Weighted cluster bounds for the t–J model on a chain with 9-rings and five sites per cell at n = 4/5

Spin-½ electrons move on an infinite one-dimensional lattice with sites A, B, C, D and E in each cell, and the operators c are projected so that no site is doubly occupied. Each cell's bonds, with the far end's cell offset in brackets, are of four types:
  α: A–B
  β: A–C, B–D
  γ: C–E, E–D(1)
  δ: D–C(1)
Coordination numbers are 2 for A, B and E, and 3 for C and D.

  H = Σ_bonds [−t T_ij + J(S_i·S_j − (1/4) n_i n_j)],

with T_ij = Σ_σ (c†_iσ c_jσ + h.c.), n_i = n_i↑ + n_i↓ and S_i the spin at i. Here t = 1 and J = 0.3. There are n = 4/5 electrons per site, or 4 per cell, and e is the ground-state energy per site. How well do clusters of 2 to 10 sites bound e from below?

Bounds are rounded outwards (lower ones down, upper ones up), and levels are rounded down unless marked “about”; a tiny safety margin can shift even round values. Unless stated otherwise, gaps and percentages come from the printed numbers.

Single bonds. Sharing each site's terms equally among its bonds writes H − μ Σ n_i, with μ = 1.7, as a sum of two-site operators h.
  α, 1 per cell (1 = A, 2 = B): h = −T_12 + 0.3 S_1·S_2 − 0.075 n_1 n_2 − 0.85(n_1 + n_2). With N = 0 to 2 electrons the lowest levels are 0, −1.85 and −2.
  β, 2 per cell (1 = A, 2 = C): h = −T_12 + 0.3 S_1·S_2 − 0.075 n_1 n_2 − 0.85 n_1 − (17/30) n_2. The levels are 0, −1.7184 and −103/60.
  γ, 2 per cell (1 = C, 2 = E): h = −T_12 + 0.3 S_1·S_2 − 0.075 n_1 n_2 − (17/30) n_1 − 0.85 n_2. The levels are 0, −1.7184 and −103/60.
  δ, 1 per cell (1 = D, 2 = C): h = −T_12 + 0.3 S_1·S_2 − 0.075 n_1 n_2 − (17/30)(n_1 + n_2). The levels are 0, −47/30 and −43/30.
A cell has ⟨Σ n_i⟩ = 4, so e ≥ [−2 + 2 × (−1.7184) + 2 × (−1.7184) − 1.5667 + 1.7 × 4]/5 ≥ −0.7281.

Upper bounds come from trial states. Uncorrelated sites, filled at random, have energy −0.0576. A Fermi sea with one fixed spin direction on each site in a tripled cell (a net spin of 0.20 per site, densities that differ by up to 0.33 on equivalent sites) gives e ≤ −0.4301. Matrix-product states of bond dimension 16, 40 and 100 give e ≤ −0.5331, −0.5462 and −0.5513. A gap is the distance from a lower bound to −0.5513, relative to the energy −0.0576 + 0.5513 = 0.4937 gained over the uncorrelated sites.

Anderson's clusters. Averaging a ground state over the lattice's symmetries keeps its energy and gives equivalent terms equal means. The equivalent sites are A ~ B and C ~ D. So if a cluster operator h has the same total coefficient, for each type of term, as one cell of H − μ Σ n_i, then 5e − 4μ = ⟨h⟩, which is at least the lowest level λ of h over all sectors of particle number and Sᶻ. Each bound has its own best μ, and a cluster's means refer to a mixture of the lowest states of h with the right density. Several clusters (I, II, …) may share h, and then their λ add. In equal sharing, each of them counts once for every symmetric copy that it has per cell. The table gives the lower bound on e when each total is shared equally, and when the shares are optimized. Sites are named by position, so B1 is site B of cell 1.
row | sites | shape | bonds | largest sector | equal weights | optimized | gap | seconds
(a) | A0 B0 C0; D0 C1 E1; A0 C0 E0 | path; path; path | 1α 1β; 1γ 1δ; 1β 1γ | 6 | −0.7026 | −0.6696 | 24% | 0.1
(b) | A0 B0 C0; D0 C1 E1; C0 E0 D1 | path; path; path | 1α 1β; 1γ 1δ; 2γ | 6 | −0.7222 | −0.6740 | 25% | 0.1
(c) | D0 A1 C1 E1; A0 B0 C0 D0; A0 C0 E0 D1 | star; path; path | 1β 1γ 1δ; 1α 2β; 1β 2γ | 12 | −0.7241 | −0.6331 | 17% | 0.3
(d) | D0 A1 B1 C1 E1; A0 B0 C0 E0 D1 | tree; path | 1α 1β 1γ 1δ; 1α 1β 2γ | 30 | −0.7022 | −0.6316 | 16% | 0.3
(e) | D0 A1 B1 C1 E1; C0 E0 B1 D1 C2 | tree; tree | 1α 1β 1γ 1δ; 1β 2γ 1δ | 30 | −0.6885 | −0.6215 | 14% | 0.5
(f) | C0 E0 A1 B1 D1 C2 | tree | 1α 1β 2γ 1δ | 90 | −0.6820 | −0.6044 | 11% | 0.2
(g) | C0 E0 A1 B1 C1 D1 C2 | tree | 1α 2β 2γ 1δ | 210 | −0.6365 | −0.5990 | 9.7% | 0.4
(h) | C0 D0 E0 A1 B1 C1 D1 E1 | tree | 1α 2β 3γ 1δ | 560 | −0.6455 | −0.6148 | 13% | 0.9
(i) | C0 E0 A1 B1 D1 A2 C2 E2 | tree | 1α 2β 3γ 1δ | 560 | −0.6351 | −0.5930 | 8.4% | 1
(j) | B0 C0 D0 E0 A1 B1 C1 D1 E1 | tree | 1α 3β 3γ 1δ | 1680 | −0.6492 | −0.6138 | 13% | 3
(k) | C0 E0 A1 B1 D1 A2 B2 C2 E2 | tree | 2α 2β 3γ 1δ | 1680 | −0.6390 | −0.5890 | 7.6% | 3
(l) | A0 B0 C0 D0 E0 A1 B1 C1 D1 E1 | 9-ring, one dangling site | 2α 4β 3γ 1δ | 4200 | −0.6277 | −0.6110 | 12% | 26
(m) | C0 E0 A1 B1 C1 D1 A2 B2 C2 E2 | tree | 2α 3β 3γ 1δ | 4200 | −0.6330 | −0.5851 | 6.8% | 23
With equal weights (c), (h), (j) and (k) each lose to some smaller cluster. Optimized, (e) with 5 sites beats every equal-weight row. At equal size, optimized (m) beats (l) despite having fewer bonds.

Number the sites as listed, from 1. Row (b) has bonds α 12, β 13 in I, γ 23, δ 12 in II and γ 12 23 in III. Its optimized weights, at μ = 1.98, round to
  h on I = −T_12 − 2 T_13 + 0.3 S_1·S_2 + 0.6 S_1·S_3 − 0.075 n_1 n_2 − 0.15 n_1 n_3 − 3.07 n_1 − 0.89 n_2 − 1.02 n_3.
  h on II = −1.03 T_23 − T_12 + 0.3 S_2·S_3 + 0.3 S_1·S_2 − 0.2 n_2 n_3 − 0.075 n_1 n_2 − 0.85 n_1 − 1.3 n_2 − 0.94 n_3.
  h on III = −0.97(T_12 + T_23)/2 + 0.3(S_1·S_2 + S_2·S_3)/2 + 0.05(n_1 n_2 + n_2 n_3)/2 − 0.79(n_1 + n_3)/2 − 1.04 n_2.
With 0, 1, 2, … electrons the lowest levels are about 0.00, −4.50, −5.694, −5.690 on I; 0.00, −2.55, −3.664, −3.665 on II; 0.00, −1.48, −1.934, −1.930 on III. The proved minima give e ≥ [−5.6944 − 3.6651 − 1.9339 + 1.98 × 4]/5 ≥ −0.6747. A separate certificate, not shown, has less rounded coefficients, and its own minima over all particle numbers give −0.6740.

Row (f) has bonds α 34, β 45, γ 12 25, δ 56. In its certificate, at μ = 1.31, h is the sum over rows of the coefficient times the average of the operators.
operators | equal share | mean at equal shares (uncertified) | optimized coefficient, rounded
T_ij on γ bonds, total −2:
  T_12 | 1/2 | 0.24 | −0.76
  T_25 | 1/2 | 0.38 | −1.24
S_i·S_j on γ bonds, total 0.6:
  S_1·S_2 | 1/2 | −0.52 | 0.06
  S_2·S_5 | 1/2 | −0.07 | 0.54
n_i n_j on γ bonds, total −0.15:
  n_1 n_2 | 1/2 | 0.73 | −0.23
  n_2 n_5 | 1/2 | 0.44 | 0.08
n_i on A and B, total −2.62:
  n_3 | 1/2 | 0.93 | −0.34
  n_4 | 1/2 | 0.67 | −2.28
n_i on C and D, total −2.62:
  n_1 | 1/3 | 0.88 | −0.09
  n_5 | 1/3 | 0.56 | −2.17
  n_6 | 1/3 | 0.89 | −0.36
The terms that leave no choice add −T_34 − 2 T_45 − T_56 + 0.3 S_3·S_4 − 0.075 n_3 n_4 + 0.6 S_4·S_5 − 0.15 n_4 n_5 + 0.3 S_5·S_6 − 0.075 n_5 n_6 − 1.31 n_2.
The levels are about 0.00, −4.70, −6.99, −8.01, −8.261, −8.262, −7.79. The proved minimum gives e ≥ [−8.2622 + 1.31 × 4]/5 ≥ −0.6045. A separate certificate with less rounded coefficients gives −0.6044. Equal weights let ⟨S_2·S_5⟩ exceed ⟨S_1·S_2⟩ by 0.45, and the optimum brings both to about −0.23.

Reweighting (f) gains 0.0776, or 59% of its gap at equal weights. By the unrounded bounds of separate runs, reweighting only n_i gives 87% of that gain, only n_i n_j gives 40%, only S_i·S_j gives 26% and only T_ij gives 6%. Reweighting all but n_i gives 54%, all but n_i n_j gives over 99%, all but S_i·S_j gives 89% and all but T_ij gives over 99%.

The gap 0.0531 of (f) splits among the terms of H by the difference of their uncertified means:
term | coefficient per site | mean in the bound | in the best trial state | part of the gap
T_ij on α bonds | −0.2 | 0.286 | 0.263 | 0.005
T_ij on β bonds | −0.4 | 0.381 | 0.350 | 0.012
T_ij on γ bonds | −0.4 | 0.398 | 0.354 | 0.018
T_ij on δ bonds | −0.2 | 0.480 | 0.422 | 0.012
S_i·S_j on α bonds | 0.06 | −0.462 | −0.440 | 0.001
S_i·S_j on β bonds | 0.12 | −0.197 | −0.149 | 0.006
S_i·S_j on γ bonds | 0.12 | −0.227 | −0.240 | −0.002
S_i·S_j on δ bonds | 0.06 | −0.134 | −0.102 | 0.002
Four smaller terms, not listed, make up −0.001.

Result: −0.5851 ≤ e ≤ −0.5513, a gap of 6.8%. The lower bound comes from row (m), by a separate certificate that is not shown. The best mean-field energy found, −0.4301, is too high by 0.1212 to 0.1550.